A sum of squares for six Pauli strings on two qubits

Each site has a spin ½ with Pauli matrices X, Y, Z, and a string is a product of these. Enclose the lowest eigenvalue E₀ of
  (a) H = −3Z₂ + X₁X₂ − Y₁X₂ − 3X₁Z₂ + Z₁Z₂ − 2Z₁Y₂
  (b) H = −2Z₂ + 2X₁X₂ − 2Y₁X₂ + X₁Z₂ + 2Z₁Z₂ + Z₁Y₂
  (c) H = −Z₂ − 2X₁X₂ + 2Y₁X₂ − 2X₁Z₂ + Z₁Z₂ − Z₁Y₂

Bounds are rounded outwards (lower ones down, upper ones up). Unless stated otherwise, percentages come from the rounded numbers as printed.

(a) Giving each term its own lowest eigenvalue, E₀ ≥ −11. The aim is to write the energy as a constant plus squares A†A, whose means cannot be negative. In A†A, two strings with real coefficients leave a cross term only if they commute, and a relative factor i reverses that. Take
  A₁ = X₁ + 3X₂ − Y₁ + iY₁X₂ + 3iX₁Y₂
    A₁†A₁ = 21 + 6X₁X₂ − 2Z₁X₂ − 6Y₁X₂ − 18X₁Z₂ − 6Z₁Y₂ + 6Z₁Z₂
  A₂ = 10Z₁ + X₂ − 3Y₂ − 9Z₁Z₂
    A₂² = 191 + 20Z₁X₂ − 60Z₁Y₂ − 180Z₂
Let W = 10A₁†A₁ + A₂², and compare it with the energy term by term:
operator | coefficient in W | in 60H
Z₂ | −180 | −180
X₁X₂ | 10·6 = 60 | 60
Y₁X₂ | 10·(−6) = −60 | −60
X₁Z₂ | 10·(−18) = −180 | −180
Z₁Z₂ | 10·6 = 60 | 60
Z₁Y₂ | 10·(−6) − 60 = −120 | −120
Z₁X₂ | 10·(−2) + 20 = 0 | 0
1 | 10·21 + 191 = 401 | 0
So 60H = W − 401. As ⟨W⟩ ≥ 0, E₀ ≥ −401/60 ≥ −6.6834.

For an upper bound, take the state (unnormalized, with Z = 1 on ↑):
  (5 + i)|↑↑⟩ + (−1 + i)|↑↓⟩ + 7|↓↑⟩ − i|↓↓⟩ on sites 1 and 2, with ⟨Z₂⟩ = ⟨X₁Z₂⟩ = 12/13, ⟨X₁X₂⟩ = −8/39, ⟨Y₁X₂⟩ = ⟨Z₁Z₂⟩ = −4/13, ⟨Z₁Y₂⟩ = 1/3
This gives ⟨H⟩ = −3·(12/13) − 8/39 + 4/13 − 3·(12/13) − 4/13 − 2·(1/3) = −250/39 ≤ −6.4102.

Hence −6.6834 ≤ E₀ ≤ −6.4102, a gap of 4.3% of the trial energy's depth below the spectrum's mean (at 0). Numerically (uncertified) E₀ ≈ −6.4389, so the lower bound has 89% of the slack. Of the unrounded lower bound's slack in the ground state, in shares rounded to add up, the squares in turn hold 75%, 25%.

(b) Term by term, E₀ ≥ −10. Take
  A₁ = 5X₁X₂ + iX₂ + iZ₁Y₂ − 5Y₁Y₂
    A₁†A₁ = 52 + 10X₁ − 10Y₁Z₂ + 50Z₁Z₂
  A₂ = 8 − 3Z₂ + 3X₁X₂ − 8Y₁X₂ + 2X₁Z₂ + Z₁Y₂ + 3iZ₁ − 3iY₁Y₂
    A₂†A₂ = 169 − 96Z₂ + 96X₁X₂ − 96Y₁X₂ + 48X₁Z₂ + 48Z₁Y₂ − 18X₁ + 18Y₁Z₂
Let W = 9A₁†A₁ + 5A₂†A₂:
operator | in W | in 240H
Z₂ | 5·(−96) = −480 | −480
X₁X₂ | 5·96 = 480 | 480
Y₁X₂ | 5·(−96) = −480 | −480
X₁Z₂ | 5·48 = 240 | 240
Z₁Z₂ | 9·50 = 450 | 480
Z₁Y₂ | 5·48 = 240 | 240
X₁ | 9·10 + 5·(−18) = 0 | 0
Y₁Z₂ | 9·(−10) + 5·18 = 0 | 0
1 | 9·52 + 5·169 = 1313 | 0
So 240H = W − 1313 + 30Z₁Z₂. As ⟨W⟩ ≥ 0 and no string's mean exceeds 1 in size, E₀ ≥ (−1313 − 30)/240 = −1343/240 ≥ −5.5959.

For an upper bound, take the state:
  (1 + i)|↑↑⟩ + (3 + 2i)|↑↓⟩ − 7|↓↑⟩ on sites 1 and 2, with ⟨Z₂⟩ = 19/32, ⟨X₁X₂⟩ = −21/32, ⟨X₁Z₂⟩ = −7/32, ⟨Y₁X₂⟩ = 7/16, ⟨Z₁Y₂⟩ = −1/32, ⟨Z₁Z₂⟩ = −15/16
This gives ⟨H⟩ = −2·(19/32) + 2·(−21/32) − 2·(7/16) − 7/32 + 2·(−15/16) − 1/32 = −11/2 = −5.5.

Hence −5.5959 ≤ E₀ ≤ −5.5, a gap of 1.7% of the trial energy's depth below the spectrum's mean (at 0). Numerically E₀ ≈ −5.5740, so the upper bound has 77% of the slack. The squares hold 8%, 72%, and the leftover terms 20%.

(c) Term by term, E₀ ≥ −9. Take
  A₁ = 4X₁X₂ − 4X₁Z₂ + 2X₂ + 10iY₂ + 4Y₁Z₂ − Y₁Y₂
    A₁†A₁ = 153 + 16X₁ − 80X₁Z₂ + 32Z₁Y₂ + 8Z₁Z₂ − 80X₁X₂ + 8Z₁X₂ − 40Z₂ + 80Y₁X₂
  A₂ = 9Y₁ + 2iY₂ − 4iY₁X₂ − iY₁Z₂ − 12iX₁Y₂
    A₂†A₂ = 246 − 216Z₁Y₂ − 48X₁ + 96Z₁Z₂ − 24Z₁X₂
Let W = 3A₁†A₁ + A₂†A₂:
operator | in W | in 120H
Z₂ | 3·(−40) = −120 | −120
X₁X₂ | 3·(−80) = −240 | −240
Y₁X₂ | 3·80 = 240 | 240
X₁Z₂ | 3·(−80) = −240 | −240
Z₁Z₂ | 3·8 + 96 = 120 | 120
Z₁Y₂ | 3·32 − 216 = −120 | −120
X₁ | 3·16 − 48 = 0 | 0
Z₁X₂ | 3·8 − 24 = 0 | 0
1 | 3·153 + 246 = 705 | 0
So 120H = W − 705. Thus E₀ ≥ −47/8 = −5.875.

For an upper bound, take the state:
  (4 − i)|↑↑⟩ + (2 + 4i)|↑↓⟩ + 6|↓↑⟩ − 3i|↓↓⟩ on sites 1 and 2, with ⟨Z₂⟩ = 12/41, ⟨X₁X₂⟩ = 15/41, ⟨X₁Z₂⟩ = ⟨Z₁Y₂⟩ = 36/41, ⟨Y₁X₂⟩ = −36/41, ⟨Z₁Z₂⟩ = −15/41
This gives ⟨H⟩ = −12/41 − 2·(15/41) + 2·(−36/41) − 2·(36/41) − 15/41 − 36/41 = −237/41 ≤ −5.7804.

Hence −5.875 ≤ E₀ ≤ −5.7804, a gap of 1.6% of the trial energy's depth below the spectrum's mean (at 0). Numerically E₀ ≈ −5.8054, so the lower bound has 74% of the slack. The squares hold 45%, 55%.